Band minimum with Rashba spin–orbit coupling, in a hexagonal lattice with plane group p3

A spin-½ particle in the infinite plane has H = p² + 0.3 p₁σy − 0.3 p₂σx + V, where p₁ and p₂ are the components of −i∇ along ∇x and across it (on the side of ∇y), and

V = 0.5 C₁ − 0.3 C₂
C₁ = sin(2x − y) − sin(x − 2y) − sin(x + y)
C₂ = sin 2x − sin 2y − sin(2x − 2y)

The coordinates are the phases bᵢ·r of the cell's reciprocal basis, so ∇² = ∂x² + ∂x∂y + ∂y², with energies in units of ħ²b₁²/2m. Reciprocal vectors G = (h, j) have integer entries, and |G|² = h² + hj + j². Bound its least energy E₁ over all Bloch vectors.

Bounds are rounded outwards (lower ones down, upper ones up), and squared distances are rounded up. Percentages come from the printed numbers.

Term by term V ≥ −(0.5×3 + 0.3×3) = −2.4, and subdividing the cell proves V ≥ v = −1.5. First bound E₀, the least energy of p² + V, whose eigenfunction is positive and so fully symmetric.

function | t = p² | mean square
f₁ = 1 | 0 | 1
f₂ = cos(2x − y) + cos(x − 2y) + cos(x + y) | 3 | 3/2
f₃ = sin(2x − y) − sin(x − 2y) − sin(x + y) | 3 | 3/2
f₄ = sin 2x − sin 2y − sin(2x − 2y) | 4 | 3/2
f₅ = cos(3x − y) + cos(2x − 3y) + cos(x + 2y) | 7 | 3/2
f₆ = cos(3x − 2y) + cos(2x + y) + cos(x − 3y) | 7 | 3/2
f₇ = cos 3x + cos 3y + cos(3x − 3y) | 9 | 3/2
f₈ = cos(4x − 2y) + cos(2x − 4y) + cos(2x + 2y) | 12 | 3/2
f₉ = cos(4x − y) + cos(3x − 4y) + cos(x + 3y) | 13 | 3/2
f₁₀ = cos(4x − 3y) + cos(3x + y) + cos(x − 4y) | 13 | 3/2

C₁f₁ = f₃
C₂f₁ = f₄
Vf₁ = 0.5 f₃ − 0.3 f₄
C₁f₃ = (3/2) f₁ − f₂ + f₇ − (1/2) f₈
C₂f₃ = −(1/2) f₅ + (1/2) f₆ − (1/2) f₉ + (1/2) f₁₀
Vf₃ = 0.75 f₁ − 0.5 f₂ + 0.15 f₅ − 0.15 f₆ + 0.5 f₇ − 0.25 f₈ + 0.15 f₉ − 0.15 f₁₀

Orthogonal to f₁ and f₃, p² + V ≥ t + v ≥ 1 − 1.5 = −0.5. So E = −0.501 is a lower bound if the Schur complement of p² + V − E on f₁ and f₃ is nonnegative. Each other function lowers that by at most the product of its couplings over t + v − E, which leaves [[a, b], [b, c]], with
a = 0.501 − 0.135/3.001 ≥ 0.456
c = 5.2515 − 0.375/2.001 − 0.0675/6.001 − 0.375/8.001 − 0.09375/11.001 − 0.0675/12.001 ≥ 4.9918
b = 0.75
As a > 0 and ac ≥ b², E₀ ≥ −0.501. From above, f₁ + u f₃ has energy (1.5 u + 4.5 u²)/(1 + 1.5 u²), and u = −0.16 gives E₀ ≤ −0.120. More functions give −0.15699 ≤ E₀ ≤ −0.15698.

Without V the least energy is min [p² − 0.3 |p|] = −0.0225, so E₁ ≥ −1.5225. Multiplying the minimizing spinor plane wave by that eigenfunction gives E₁ ≤ E₀ − 0.0225 ≤ −0.1794. Completing squares, H = (p₁ + 0.15σy)² + (p₂ − 0.15σx)² − 0.045 + V. A gauge field, even a matrix one, can't bring the kinetic energy below that of the spinor's modulus, so this diamagnetic inequality gives E₁ ≥ E₀ − 0.045 ≥ −0.2020. Or give a share s of p² to the spin terms and the rest to V, and add the two parts' least energies. These rows include the best of s = 0.1, 0.2, …, 0.9:

s | spin part ≥ | lattice part ≥ | E₁ ≥
0.1 | −0.2250 | −0.1740 | −0.3990
0.3 | −0.0750 | −0.2218 | −0.2968
0.5 | −0.0450 | −0.3039 | −0.3489

V's symmetries, with the spin turned to match, and time reversal leave 1/6 of the zone, a triangle with corners Γ = (0, 0), K′ = (2/3, −1/3) and K = (1/3, 1/3). Keep 146 spinor waves, and use H ≥ p² − 0.3 |p| − 1.5 on the rest, with |p| ≥ |G| − max |k|, in a Schur complement at energy 0.4, to get a lower matrix. Cut the domain into cells, and let μ be the lower matrix's least eigenvalue at k, which is at most the lowest band there. For any point c, μ − |k − c|² is concave in k, so its least value at the corners bounds the whole cell. With rounded entries, eight triangles give E₁ ≥ −0.1870:

corners | μ there | c | squared distance to c | least difference
Γ, (1/6, −1/12), (1/12, 1/12) | −0.1615, −0.1817, −0.1817 | (0.12, 0) | 0.0144, 0.0053, 0.0053 | −0.1870
(1/12, 1/12), (1/6, −1/12), (1/6, 1/24) | −0.1817, −0.1817, −0.1803 | (0.12, 0) | 0.0053, 0.0053, 0.0059 | −0.1870
(1/12, 1/12), (1/6, 1/24), (1/6, 1/6) | −0.1817, −0.1803, −0.1646 | (0.11, 0.07) | 0.0006, 0.0025, 0.0181 | −0.1828
(1/6, −1/12), (1/4, 0), (1/6, 1/24) | −0.1817, −0.1728, −0.1803 | (0.17, −0.03) | 0.0031, 0.0097, 0.0050 | −0.1853
(1/6, −1/12), (1/3, −1/6), (1/4, 0) | −0.1817, −0.1646, −0.1728 | (0.19, −0.06) | 0.0017, 0.0167, 0.0108 | −0.1836
(1/6, 1/24), (1/4, 0), (1/6, 1/6) | −0.1803, −0.1728, −0.1646 | (1/6, 1/24) | 0, 0.0053, 0.0157 | −0.1803
(1/6, 1/6), (1/3, −1/6), K | −0.1646, −0.1646, −0.0239 | (0.25, 0) | 0.0209, 0.0209, 0.1459 | −0.1855
(1/3, −1/6), K′, K | −0.1646, −0.0239, −0.0239 | (0.33, −0.06) | 0.0111, 0.0961, 0.1561 | −0.1800

Ritz's value at (7/64, 1/16), found by the bisection below, gives E₁ ≤ −0.181707. The slack is the distance to the best upper bound, as a share of E₀ − E₁ ≈ 0.0247. Now bisect the worst cell repeatedly, each half keeping its parent's bound if that is better. Here the corner values and distances aren't rounded.

method | E₁ ≥ | slack | time
diamagnetic | −0.2020 | 82% | –
sharing, s = 0.3 | −0.2968 | 466% | –
one triangle | −0.1998 | 73% | 21 ms
eight triangles | −0.1869 | 21% | 0.2 s
30 triangles | −0.18236 | 2.6% | 0.9 s
120 triangles | −0.181750 | 0.17% | 3.5 s
500 triangles | −0.181713 | 0.024% | 15 s

So −0.181713 ≤ E₁ ≤ −0.181707. At Γ the band is at least −0.1615, so the minimum isn't there. The spin terms gain between 1.09 and 1.10 times what they do without V. At other couplings:

spin–orbit terms times | E₀ − E₁ | without V | a near-best k
0.5 | [0.0061, 0.0062] | 0.0056 | (0.05, 0.03)
1 | [0.0247, 0.0248] | 0.0225 | (0.11, 0.06)
1.5 | [0.0557, 0.0559] | 0.0506 | (0.19, 0.06)